Delsarte–Yudin bounds for 20 particles on the sphere S³ with the double-Gaussian potential exp(−1.5r²) − 0.25 exp(−0.375r²)

N = 20 classical particles lie on the unit sphere in ℝ⁴, and r is the chord between two. The energy E sums exp(−1.5r²) − 0.25 exp(−0.375r²) over all 190 pairs, and E₀ is its minimum. Particles may coincide.

Bounds are rounded outwards (lower ones down, upper ones up). Gaps and the slack on the trial come from the printed bounds, and shares of the slack are rounded so that they add up.

Write exp(−1.5r²) − 0.25 exp(−0.375r²) as f(t), with t = x·y = 1 − r²/2. The zonal polynomials of S³ are P₁ = t, P₂ = (4t² − 1)/3, P₃ = 2t³ − t, P₄ = (16t⁴ − 12t² + 1)/5, P₅ = (16t⁵ − 16t³ + 3t)/3, … By the addition theorem, each structure factor S_k = 1 + (1/10) Σ_pairs P_k(t) is a sum of squares. For h = Σ c_k P_k,
E = 200 c₀ − 10 h(1) + Σ_pairs (f − h) + 10 Σ_(k≥1) c_k S_k,
so E₀ ≥ 200 c₀ − 10 h(1) if h ≤ f and c₁, c₂, … ≥ 0. Numerically f = 0.00463 + 0.205 P₁ + 0.261 P₂ + 0.169 P₃ + 0.0752 P₄ + 0.0259 P₅ + 0.00727 P₆ + 0.00173 P₇ + 0.000356 P₈ + … No coefficient with 1 ≤ k ≤ 20 is below −10⁻⁵.

Linear programs find h, and interval arithmetic proves h ≤ f. The dual optimum (uncertified) gives a particle w partners at each contact point t, and its first negative S_k shows the least degree worth trying next.
degree | t (w) with w ≥ 0.01 | f(t) | lower bound | next S_k ≤ −0.002 (k ≤ 20) | seconds
1 | −0.053 (19) | −0.071 | −13.50 | S₂ = −5.3 | 0.06
2 | −1 (3.6), 0.167 (15.4) | −0.053, −0.052 | −9.89 | S₃ = −5.0 | 0.06
3 | −0.558 (8.5), 0.358 (10.5) | −0.068, −0.009 | −6.731 | S₄ = −1.6 | 0.06
4 | −1 (1), −0.408 (9), 0.408 (9) | −0.053, −0.072, 0.009 | −6.2276 | – | 0.07

The best of 300 descents has, numerically, 2 kinds of site (12 + 8). Its pairs lie at t = −1 (×10), −0.442 (×48), −0.414 (×24), −1/3 (×12), −0.172 (×6), 0.172 (×6), 1/3 (×12), 0.414 (×24), 0.442 (×48), where f = −0.05330, −0.07155, −0.07219, −0.07365, −0.07408, −0.05096, −0.01630, 0.01132, 0.02297 (at the unrounded t). Its S_k start 0, 8.8×10⁻⁵, 0, 0.12, 0, 4.5, 0, 0.61. Its verified energy gives −6.2276 ≤ E₀ ≤ −6.1558. Random positions average 0.879, so the correlation energy (the amount that the upper bound saves) is 7.035. Relative to the correlation energy, the gap is 104% at degree 1, 53% at 2, 8.2% at 3 and 1.0% at 4.

A short certificate is exactly
h = −0.00292 + 0.1834 P₁ + 0.2233 P₂ + 0.1256 P₃ + 0.0353 P₄,
with h ≤ f proved on 12 subintervals. It has h(1) = 0.56468 against f(1) = 0.75, so E₀ ≥ −6.2308. Its slack on the trial is 0.0750. From unrounded values, the S_k supply 57.4% of that, including S₄ (57.1%). The table shares out the rest, assigning the trial's pairs to the nearest local minimum of f − h.
t | P₁, P₂, P₃, P₄ | f | h | pairs | share of slack
−1 | −1, 1, −1, 1 | −0.05330 | −0.05332 | 10 | 0.2%
−0.407 | −0.407, −0.112, 0.272, −0.11 | −0.07234 | −0.07237 | 90 | 15.0%
0.409 | 0.409, −0.11, −0.272, −0.112 | 0.00934 | 0.00933 | 90 | 27.4%

The same h gives E₀ ≥ −0.00146N² − 0.28234N for every N.
N | lower | upper
18 | −5.556 | −5.439
19 | −5.892 | −5.777
20 | −6.2308 | −6.1558
21 | −6.5730 | −6.4796
22 | −6.919 | −6.766